A sum of squares for a cluster–Ising model on a sawtooth ring of four triangles

Each site has a spin ½ with Pauli matrices X, Y, Z, and a string is a product of these. Enclose the lowest eigenvalue E₀ of
  (a) H = −X₁Z₂Z₃Z₇Z₈ − Z₁X₂Z₃ − Z₁Z₂X₃Z₄Z₅ − Z₃X₄Z₅ − Z₃Z₄X₅Z₆Z₇ − Z₅X₆Z₇ − Z₁Z₅Z₆X₇Z₈ − Z₁Z₇X₈ + 2Y₁Y₂ + Y₁Y₃ + Y₁Y₇ + Y₁Y₈ + Y₂Y₃ + 2Y₃Y₄ + Y₃Y₅ + Y₄Y₅ + 2Y₅Y₆ + Y₅Y₇ + Y₆Y₇ + 2Y₇Y₈
  (b) H = −X₁Z₂Z₃Z₇Z₈ − Z₁X₂Z₃ − Z₁Z₂X₃Z₄Z₅ − Z₃X₄Z₅ − Z₃Z₄X₅Z₆Z₇ − Z₅X₆Z₇ − Z₁Z₅Z₆X₇Z₈ − Z₁Z₇X₈ + X₁X₂ + X₁X₃ + X₁X₇ + X₁X₈ + X₂X₃ + X₃X₄ + X₃X₅ + X₄X₅ + X₅X₆ + X₅X₇ + X₆X₇ + X₇X₈

Bounds are rounded outwards (lower ones down, upper ones up). Unless stated otherwise, percentages come from the rounded numbers as printed.

(a) Giving each term its own lowest eigenvalue, E₀ ≥ −24. The aim is to write the energy as a constant plus squares A†A, whose means cannot be negative. H is unchanged by the site permutation (1 3 5 7)(2 4 6 8). Average the ground state over the group that this generates, and write ≃ between operators that then have equal means. Then H ≃ −4Z₁Z₂X₃Z₄Z₅ − 4Z₁X₂Z₃ + 8Y₁Y₂ + 4Y₁Y₃ + 4Y₁Y₈. In A†A, two strings with real coefficients leave a cross term only if they commute, and a relative factor i reverses that. Take
  A₁ = 2 − Z₁Z₅Z₆X₇Z₈ − Z₁Z₇X₈ + 2Y₁Y₂ + Y₁Y₃
    A₁² = 11 − 4Z₁Z₅Z₆X₇Z₈ − 4Z₁Z₇X₈ + 8Y₁Y₂ + 4Y₁Y₃ + 2Z₅Z₆Y₇Y₈ + 4Y₂Y₃ ≃ 11 − 4Z₁Z₂X₃Z₄Z₅ − 4Z₁X₂Z₃ + 8Y₁Y₂ + 4Y₁Y₃ + 2Z₁Z₂Y₃Y₄ + 4Y₁Y₈
  A₂ = Z₁Z₅Z₆X₇Z₈ − Z₁Z₇X₈
    A₂² = 2 − 2Z₅Z₆Y₇Y₈ ≃ 2 − 2Z₁Z₂Y₃Y₄
Let W = A₁² + A₂², and compare it with the energy term by term:
operator | coefficient in W | in H
Z₁Z₂X₃Z₄Z₅ | −4 | −4
Z₁X₂Z₃ | −4 | −4
Y₁Y₂ | 8 | 8
Y₁Y₃ | 4 | 4
Y₁Y₈ | 4 | 4
Z₁Z₂Y₃Y₄ | 2 − 2 = 0 | 0
1 | 11 + 2 = 13 | 0
So H ≃ W − 13. As ⟨W⟩ ≥ 0, E₀ ≥ −13.

For an upper bound, start from the state with Z₁X₂Z₃ = Z₃X₄Z₅ = Z₁Z₂X₃Z₄Z₅ = Z₅X₆Z₇ = Z₃Z₄X₅Z₆Z₇ = Z₁Z₇X₈ = Z₁Z₅Z₆X₇Z₈ = X₁Z₂Z₃Z₇Z₈ = 1. With c = cos θ and s = sin θ, U = exp(iθG/2) has U†PU = cP + i·sPG if P anticommutes with G. Apply U in turn for
  G = X₁Y₂Z₇X₈, c₁ = 21/29, s₁ = −20/29
  G = Z₃X₄X₅Y₆, c₂ = 21/29, s₂ = −20/29
  G = Z₅X₆X₇Y₈, c₃ = 21/29, s₃ = −20/29
  G = X₁Z₂X₃Y₄Z₇Z₈, c₄ = 21/29, s₄ = −20/29
Only products of the fixed strings have nonzero means in the starting state, so ⟨X₁Z₂Z₃Z₇Z₈⟩ = ⟨Z₁X₂Z₃⟩ = c₄ = 21/29, ⟨Z₁Z₂X₃Z₄Z₅⟩ = ⟨Z₃X₄Z₅⟩ = c₂ = 21/29, ⟨Z₃Z₄X₅Z₆Z₇⟩ = ⟨Z₅X₆Z₇⟩ = c₃ = 21/29, ⟨Z₁Z₅Z₆X₇Z₈⟩ = ⟨Z₁Z₇X₈⟩ = c₁ = 21/29, ⟨Y₁Y₂⟩ = s₁ = −20/29, ⟨Y₁Y₃⟩ = ⟨Y₁Y₇⟩ = ⟨Y₁Y₈⟩ = ⟨Y₂Y₃⟩ = ⟨Y₃Y₅⟩ = ⟨Y₄Y₅⟩ = ⟨Y₅Y₇⟩ = ⟨Y₆Y₇⟩ = 0, ⟨Y₃Y₄⟩ = s₄ = −20/29, ⟨Y₅Y₆⟩ = s₂ = −20/29, ⟨Y₇Y₈⟩ = s₃ = −20/29. This gives ⟨H⟩ = −21/29 − 21/29 − 21/29 − 21/29 − 21/29 − 21/29 − 21/29 − 21/29 + 2·(−20/29) + 2·(−20/29) + 2·(−20/29) + 2·(−20/29) = −328/29 ≤ −11.3103.

Hence −13 ≤ E₀ ≤ −11.3103, a gap of 15% of the trial energy's depth below the spectrum's mean (at 0). Numerically (uncertified) E₀ ≈ −11.7289, so the lower bound has 75% of the slack. Of the unrounded lower bound's slack in the ground state, in shares rounded to add up, the squares in turn hold 84%, 16%.

(b) Term by term, E₀ ≥ −20. H is unchanged by the site permutations (1 3 5 7)(2 4 6 8) and (1 3)(4 8)(5 7). Average the ground state over the group that these generate, and write ≃ between operators that then have equal means. Then H ≃ −4Z₁Z₂X₃Z₄Z₅ − 4Z₁X₂Z₃ + 8X₁X₂ + 4X₁X₃. Take
  A₁ = 10 − 3X₁Z₂Z₃Z₇Z₈ − 3Z₁Z₅Z₆X₇Z₈ − 3Z₁Z₇X₈ + 6X₅X₇ + 7X₆X₇ − 2iY₁Z₃ + 2iZ₅Y₇
    A₁†A₁ = 220 − 60X₁Z₂Z₃Z₇Z₈ − 60Z₁Z₅Z₆X₇Z₈ − 60Z₁Z₇X₈ + 120X₅X₇ + 140X₆X₇ + 18Y₁Z₂Z₃Z₅Z₆Y₇ + 18Y₁Z₂Z₃Y₈ − 12Z₁Z₂Z₇Z₈ − 12X₁Z₂Z₃Z₅X₇Z₈ + 18Z₅Z₆Y₇Y₈ + 12X₁Z₃Z₅Z₆X₇Z₈ + 12Z₁Z₆Z₇Z₈ + 12X₁Z₃Z₇X₈ − 12Z₁Z₅X₇X₈ + 84X₅X₆ − 28Z₅X₆Z₇ − 8Y₁Z₃Z₅Y₇ ≃ 220 − 120Z₁Z₂X₃Z₄Z₅ − 88Z₁X₂Z₃ + 120X₁X₃ + 224X₁X₂ + 18Z₁Z₂Y₃Y₅Z₆Z₇ + 36Z₁Z₂Y₃Y₄ − 8Y₁Y₃Z₅Z₇
  A₂ = 2X₃X₅ + 4X₄X₅ + 4iZ₃Y₅ + iZ₁Y₇
    A₂†A₂ = 37 + 16X₃X₄ − 32Z₃X₄Z₅ + 8Z₁Z₃Y₅Y₇ ≃ 37 + 16X₁X₂ − 32Z₁X₂Z₃ + 8Y₁Y₃Z₅Z₇
  A₃ = Z₃X₄Z₅ − Z₃Z₄X₅Z₆Z₇
    A₃² = 2 − 2Y₄Y₅Z₆Z₇ ≃ 2 − 2Z₁Z₂Y₃Y₄
Let W = A₁†A₁ + A₂†A₂ + 18A₃²:
operator | in W | in 30H
Z₁Z₂X₃Z₄Z₅ | −120 | −120
Z₁X₂Z₃ | −88 − 32 = −120 | −120
X₁X₂ | 224 + 16 = 240 | 240
X₁X₃ | 120 | 120
Z₁Z₂Y₃Y₅Z₆Z₇ | 18 | 0
Z₁Z₂Y₃Y₄ | 36 + 18·(−2) = 0 | 0
Y₁Y₃Z₅Z₇ | −8 + 8 = 0 | 0
1 | 220 + 37 + 18·2 = 293 | 0
So 30H ≃ W − 293 − 18Z₁Z₂Y₃Y₅Z₆Z₇. As ⟨W⟩ ≥ 0 and no string's mean exceeds 1 in size, E₀ ≥ (−293 − 18)/30 = −311/30 ≥ −10.3667.

For an upper bound, start from the state with Z₁X₂Z₃ = Z₃X₄Z₅ = Z₁Z₂X₃Z₄Z₅ = Z₅X₆Z₇ = Z₃Z₄X₅Z₆Z₇ = Z₁Z₇X₈ = Z₁Z₅Z₆X₇Z₈ = X₁Z₂Z₃Z₇Z₈ = 1. Apply U in turn for
  G = Y₁X₂Z₃X₇, c₁ = 24/25, s₁ = 7/25
  G = X₁Y₃X₄Z₅, c₂ = 24/25, s₂ = 7/25
Then ⟨X₁Z₂Z₃Z₇Z₈⟩ = ⟨Z₁Z₂X₃Z₄Z₅⟩ = ⟨Z₃Z₄X₅Z₆Z₇⟩ = ⟨Z₁Z₅Z₆X₇Z₈⟩ = c₁c₂ = 576/625, ⟨Z₁X₂Z₃⟩ = ⟨Z₅X₆Z₇⟩ = c₁ = 24/25, ⟨Z₃X₄Z₅⟩ = ⟨Z₁Z₇X₈⟩ = c₂ = 24/25, ⟨X₁X₂⟩ = ⟨X₁X₈⟩ = ⟨X₂X₃⟩ = ⟨X₃X₄⟩ = ⟨X₄X₅⟩ = ⟨X₅X₆⟩ = ⟨X₆X₇⟩ = ⟨X₇X₈⟩ = 0, ⟨X₁X₃⟩ = ⟨X₅X₇⟩ = −s₂ = −7/25, ⟨X₁X₇⟩ = ⟨X₃X₅⟩ = −s₁ = −7/25. This gives ⟨H⟩ = −576/625 − 24/25 − 576/625 − 24/25 − 576/625 − 24/25 − 576/625 − 24/25 − 7/25 − 7/25 − 7/25 − 7/25 = −8.6464.

Hence −10.3667 ≤ E₀ ≤ −8.6464, a gap of 20% of the trial energy's depth below the spectrum's mean (at 0). Numerically E₀ ≈ −9.3060, so the lower bound has 62% of the slack. The squares hold 70%, 15%, 10%, and the leftover terms 5%.